Forces and potentials from energy bounds for ¹Σ⁺, ³Σ⁺ and ³Π in NB¹⁰⁺ at R = 0.5 bohr

Two electrons move in the continuum around fixed nuclei: N and B are a distance R apart, where R = 0.5. In atomic units Ĥ = h₁ + h₂ + 1/r₁₂, with h = −∇²/2 − 7/r_N − 5/r_B. Energies omit the nuclear repulsion, 35/0.5 = 70. The point group is C∞v, of whose rotations about the z axis only multiples of 45° are used to sort the states. In each of the sectors ¹Σ⁺ (totally symmetric), ³Σ⁺ and ³Π (transforming like x), the levels are E₀ ≤ E₁ ≤ …, with each multiplet counted once. What does an enclosure of E₀ prove about the exact state?

Bounds are rounded outwards (lower ones and ρ down, upper ones up), and the factor 2λ + 2c − s is rounded up. Relative widths come from the printed numbers.

Certified lower bounds on the levels of h include −35.177 (1σ), −23.803 (2σ), −14.035 (1π), −11.805 (3σ), −9.240 (4σ), −8.251 (2π) and −6.788 (3π). Their sums bound the levels of Ĥ, as the repulsion is positive. Bazley's projection, 1/r₁₂ ≥ (Q r₁₂ Q)⁻¹ with Q spanned by the pairs of 37 orbitals, restores part of it:

sector | some low configurations without repulsion | Bazley's E₀ ≥ | Bazley's E₁ ≥
¹Σ⁺ | (1σ)² −70.354, 1σ 2σ −58.980, (2σ)² −47.606 | −66.773 | −56.253
³Σ⁺ | 1σ 2σ −58.980, 1σ 3σ −46.982, 1σ 4σ −44.417 | −57.071 | −45.525
³Π | 1σ 1π −49.212, 1σ 2π −43.428, 1σ 3π −41.965 | −47.442 | −42.194

A normalized ψ of K correlated Gaussians has λ = ⟨Ĥ⟩ and r = (Ĥ − λ)ψ. Even with half its kinetic energy, h is certified to stay above −62. So with T the electrons' kinetic energy and any s > 0, Ĥ + c ≥ (T + s)/2 for c = 124 + s/2. Given ρ ≤ E₁ and μ ≥ ⟨r|(Ĥ + c)⁻¹|r⟩, the weighted Temple inequality bounds λ − E₀ by ε = μ(ρ + c)/(ρ − λ). Where Bazley's bound on E₀ is closer, ε is the distance to that. The part χ of ψ orthogonal to the exact state lies above ρ and has ⟨χ|Ĥ − E₀|χ⟩ ≤ ε, so ‖χ‖² ≤ b = ε/(ρ − λ) and ⟨χ|T|χ⟩ ≤ τ = 2ε + (2λ + 2c − s)b. By hydrogen's inequality ⟨χ|1/r|χ⟩ ≤ ‖χ‖‖∇χ‖, its 1/r₁₂ is at most √(bτ), and its Σ1/r over both electrons twice that. For an operator A ≥ 0, √⟨A⟩ obeys the triangle inequality, so the exact mean lies between the two values (√⟨ψ|A|ψ⟩ ± √⟨χ|A|χ⟩)², once the larger is divided by 1 − b. Each step is rounded outwards, with μ covering the rounding of λ, and each ± has one more unit in its last digit for the rounding of the root before it.

¹Σ⁺ has ρ = −56.26, s = 20 and c = 134. Some smaller bases give:

K | λ | μ | ε | b | τ | √(T in ψ) ± √τ | exact T
32 | −66.4311 | 0.0101 | 0.0772 | 0.00760 | 1.03 | 6.48 ± 1.03 | [29, 57]
64 | −66.43469 | 0.000832 | 0.00636 | 0.000626 | 0.0848 | 6.483 ± 0.293 | [38.3, 46.0]
128 | −66.434970 | 5.52×10⁻⁵ | 0.000422 | 4.15×10⁻⁵ | 0.00563 | 6.4828 ± 0.0752 | [41.0, 43.1]

At K = 256 (45 s), λ = −66.4349869 and μ = 7.78×10⁻⁶. Rounding up, ε = 0.0000595, b = 0.0000595/10.1749869 = 5.85×10⁻⁶, τ = 2·0.0000595 + 115.14·5.85×10⁻⁶ = 0.000793 and √(bτ) = 6.82×10⁻⁵.

A | mean in ψ | its root ± √(bound in χ) | exact mean | relative width
T | 42.02611 | 6.4828 ± 0.0283 | [41.66, 42.40] | 1.8%
1/r₁₂ | 3.720922 | 1.92897 ± 0.00827 | [3.689, 3.753] | 1.7%
Σ1/r_N | 12.34952 | 3.5142 ± 0.0118 | [12.26, 12.44] | 1.5%
Σ1/r_B | 5.14707 | 2.2687 ± 0.0118 | [5.09, 5.21] | 2.3%

³Σ⁺ has ρ = −45.53, s = 20 and c = 134. Some smaller bases give:

K | λ | μ | ε | b | τ | √(T in ψ) ± √τ | exact T
32 | −57.0219 | 0.0129 | 0.0491 | 0.00428 | 0.672 | 6.618 ± 0.821 | [33, 56]
64 | −57.02680 | 0.00104 | 0.00801 | 0.000697 | 0.110 | 6.618 ± 0.333 | [39.5, 48.4]
128 | −57.027176 | 8.19×10⁻⁵ | 0.000631 | 5.49×10⁻⁵ | 0.00862 | 6.6181 ± 0.0930 | [42.5, 45.1]

At K = 256 (38 s), λ = −57.027202 and μ = 1.35×10⁻⁵. Rounding up, ε = 0.000104, b = 0.000104/11.497202 = 9.05×10⁻⁶, τ = 2·0.000104 + 133.95·9.05×10⁻⁶ = 0.00143 and √(bτ) = 0.000114.

A | mean in ψ | its root ± √(bound in χ) | exact mean | relative width
T | 43.79885 | 6.6181 ± 0.0380 | [43.2, 44.4] | 2.7%
1/r₁₂ | 1.91795 | 1.3849 ± 0.0108 | [1.888, 1.948] | 3.1%
Σ1/r_N | 9.31743 | 3.0524 ± 0.0152 | [9.22, 9.42] | 2.1%
Σ1/r_B | 7.50440 | 2.7394 ± 0.0152 | [7.42, 7.59] | 2.3%

³Π has ρ = −42.2, s = 50 and c = 149 (its Gaussians also reach ³Φ, which Bazley's bound puts above −38.907). Some smaller bases give:

K | λ | μ | ε | b | τ | √(T in ψ) ± √τ | exact T
32 | −47.387 | 0.00790 | 0.055 | 0.0107 | 1.75 | 5.63 ± 1.34 | [18, 50]
64 | −47.3905 | 0.00128 | 0.0264 | 0.00509 | 0.833 | 5.631 ± 0.914 | [22, 44]
128 | −47.39097 | 0.000208 | 0.00428 | 0.000825 | 0.135 | 5.631 ± 0.369 | [27.6, 36.1]

At K = 256 (47 s), λ = −47.39104 and μ = 6.82×10⁻⁵. Rounding up, ε = 0.00141, b = 0.00141/5.19104 = 0.000272, τ = 2·0.00141 + 153.22·0.000272 = 0.0445 and √(bτ) = 0.00348.

A | mean in ψ | its root ± √(bound in χ) | exact mean | relative width
T | 31.7033 | 5.631 ± 0.212 | [29.3, 34.2] | 15%
1/r₁₂ | 1.76754 | 1.3295 ± 0.0591 | [1.61, 1.93] | 18%
Σ1/r_N | 8.50019 | 2.9155 ± 0.0836 | [8.01, 9.00] | 12%
Σ1/r_B | 4.27211 | 2.0669 ± 0.0836 | [3.93, 4.63] | 16%

The total energy E is E₀ ∈ [λ − ε, λ] plus the centres' own 70. The virial theorem gives the force on a uniform stretch, −R dE/dR = E + ⟨T⟩:

state | E | E + ⟨T⟩ | dE/dR | the frame tends to
¹Σ⁺ | [3.5649, 3.5651] | [45.2249, 45.9651] | [−92.0, −90.4] | expand
³Σ⁺ | [12.9726, 12.9728] | [56.1726, 57.3728] | [−114.8, −112.3] | expand
³Π | [22.6075, 22.6090] | [51.9075, 56.8090] | [−113.7, −103.8] | expand

The exact means are ordered (with overlapping ones in braces) as follows.
T: ³Π < ¹Σ⁺ < ³Σ⁺
1/r₁₂: {³Π, ³Σ⁺} < ¹Σ⁺
Σ1/r_N: ³Π < ³Σ⁺ < ¹Σ⁺
Σ1/r_B: ³Π < ¹Σ⁺ < ³Σ⁺